Ground-state conditions on ⟨XX + YY⟩ for the spin-1/2 XY model in a field on the prismatic pentagonal lattice, J = (1, 1, 1), h = 2

Spins 1/2 with Pauli matrices X, Y, Z sit on the infinite prismatic pentagonal lattice (the dual of the tiling 3³.4²). Its 2D cell has three sites (A, B1, B2), and B2(−1,0) is B2 shifted by (−1,0) cells. Each cell's five bonds form three symmetry classes:
class 1, J₁ = 1: B1–B2, B1–B2(−1,0) (making chains)
class 2, J₂ = 1: A–B1, A–B2(0,−1) (making three-site paths)
class 3, J₃ = 1: A–A(1,0) (making chains)
H = Σ J (XᵢXⱼ + YᵢYⱼ) − h Σ Zᵢ counts each bond once, with h = 2. Bound t₃, the mean of ⟨XX + YY⟩ over the class-3 bonds, from both sides, for every periodic state that has the least energy per site, e.

Bounds and ranges are rounded outwards (lower ends down, upper ends up), and a tiny safety margin can shift even round values. Widths and percentages come from the printed numbers.

Let t₁, t₂, t₃ be the means of ⟨XX + YY⟩ over each class and m(A), m(B) those of ⟨Z⟩ over each letter's sites. Then e = (2/3)t₁ + (2/3)t₂ + (1/3)t₃ − (2/3)m(A) − (4/3)m(B). Averaged over spin rotations about z, a bond has ⟨XX⟩ = ⟨YY⟩ = t/2. A ground state is stationary, ⟨[H, O]⟩ = 0 for any local O. It is also stable, ⟨P†[H, P]⟩ ≥ 0, as no local operator P can lower its energy (Bratteli–Kishimoto–Robinson). Both conditions are linear in the state, so they survive averaging over symmetries.

Call A site 0 and its neighbours B1, B2(0,−1), A(1,0), A(−1,0) sites 1 to 4. Then
  [H, X₀]/2i = −2Y₀ − Z₀Y₁ − Z₀Y₂ − Z₀Y₃ − Z₀Y₄
  [H, Y₀]/2i = 2X₀ + Z₀X₁ + Z₀X₂ + Z₀X₃ + Z₀X₄
For P = aX₀ + ibY₀, stability reads a²(2m(A) − t₂ − t₃) + 2ab(−2) + b²(2m(A) − t₂ − t₃) ≥ 0 for all real a and b. In particular a = ±b gives 4m(A) − 2t₂ − 2t₃ − 4 ≥ 0 and 4m(A) − 2t₂ − 2t₃ + 4 ≥ 0.
Stationarity of Y₀X₁, with equivalent strings merged and B2 as site 5, is
  m(A) − m(B) − 2⟨Y₀Z₁Y₅⟩ + ⟨Z₀X₁X₂⟩ + 2⟨Z₀X₁X₃⟩ = 0.

Any state bounds e from above. These repeat a unit along the given cell vectors, perhaps with commuting or disjoint gates on top, so that interval arithmetic can evaluate them on the infinite lattice.
optimized unit | repeated by | e ≤
twelve unentangled spins | (2,0) (1,−2) | −2.0641
six spins with 10 commuting gates exp(−iθSᶻSᶻ), one a bond, in local axes | (2,0) (1,−1) | −2.0791
one 16-site and one 8-site cluster | (4,0) (2,−2) | −2.0862
one 16-site and one 8-site cluster joined by five 4-site and two 2-site gates | (4,0) (2,−2) | −2.0998

The matrix ⟨P†Q⟩ over any list of operators is positive semidefinite in every state. A ground state averaged over symmetries keeps its energy, so entries can be equated under translations and 4 point operations, and many vanish or coincide by spin symmetries and time reversal. Optimizing over the remaining entries, or moments, is a semidefinite program, whose dual certificate is verified in interval arithmetic. Lists are centred on A and B1, with 1 included, and reach is the sum of an operator's sites' distances from the centre, in bonds. This positivity uses X, Y, Z to reach 3 (87+69); H's own bond strings to reach 4 (36+26); other Pauli strings on bonds to reach 1 (28+21); products of spins two steps apart to reach 2 (144+90). Stability uses X, Y, Z to reach 2 (45+33); bond strings to reach 1 (36+27). The equations come from those short products O of two listed operators whose commutator needs no new moment. Each row minimizes and maximizes t₃, and also e where no trial energy is assumed.
row | constraints | moments | equations | t₃ | width, of the possible 4 | e | seconds for t₃
1 | positivity, and e at most the unentangled state's | 1032 | 0 | −1.267 to 0.356 | 41% | ≥ −2.1783 | 2
2 | positivity, and e at most the best trial state's | 1032 | 0 | −1.219 to 0.218 | 36% | ≥ −2.1783 | 2
3 | positivity and stationarity, with no trial state | 1032 | 15 | −1.340 to 1.340 | 67% | −2.1780 to 2.4061 | 1
4 | row 3, and stability for P on one site | 1032 | 15 | −1.276 to 0.261 | 38% | −2.1780 to −1.9999 | 2
5 | row 3, and stability for sums of one-site operators | 1061 | 19 | −1.168 to 0.223 | 35% | −2.1780 to −1.9999 | 3
6 | row 5, with bond strings in those sums | 1223 | 56 | −1.121 to 0.208 | 33% | −2.1780 to −1.9999 | 4
7 | row 6 without stationarity | 1223 | 0 | −1.139 to 0.210 | 34% | −2.1783 to −1.9999 | 3
8 | row 6, and e at most the best trial state's | 1223 | 56 | −1.121 to 0.166 | 32% | ≥ −2.1780 | 4
9 | row 8 with longer lists | 3546 | 172 | −1.065 to 0.132 | 30% | ≥ −2.1587 | 45

Row 9 takes H's own bond strings to reach 6 (76+58); other Pauli strings on bonds to reach 4 (126+91); three-spin products to reach 2 (162+81) for positivity and X, Y, Z to reach 3 (87+69) for stability. The trial energy alone (row 2) leaves a window of 1.437, stability and stationarity alone (row 6) leave 1.329, and together (row 8) they leave 1.287. With no wavefunction at all, the conditions prove e ≤ −1.9999, which is weaker than even the unentangled state.

The rows' certificates aren't printed. Row 9 gives the best lower bound on e, and a trial state the best upper one. So −2.1587 ≤ e ≤ −2.0998, which is 0.0357 to 0.0946 below the unentangled state's −2.0641. Diagonalizing 12 sites with periods (3,−1) (1,1) gives an uncertified −2.1371.
The result is −1.065 ≤ t₃ ≤ 0.132, from row 9. The unentangled state has −0.419, and the best trial state has −0.754. Row 8 also bounds other symmetry-averaged means:
mean | proved range
t₁ | −1.033 to 0.027
t₂ | −1.047 to −0.236
m(A) | 0.183 to 0.912
XX on A–B2 (2 steps apart) | −0.037 to 0.271
XX on A–B1(1,0) (2 steps apart) | −0.181 to 0.304
XX on A–B2(1,0) (3 steps apart) | −0.389 to 0.312

At other fields, row 6 needs no trial state to give:
h | t₃ | e | width of e's range, relative to its lower end
0.5 | −1.340 to 0.454 | −1.7112 to −0.7052 | 59%
1 | −1.336 to 0.422 | −1.7928 to −1.0261 | 43%
1.5 | −1.283 to 0.327 | −1.9426 to −1.5033 | 23%
2.5 | −0.913 to 0.001 | −2.5352 to −2.4999 | 1.4%
3 | −0.001 to 0.001 | −3.0001 to −2.9999 | 0.0067%
4 | −0.001 to 0.001 | −4.0001 to −3.9999 | 0.0050%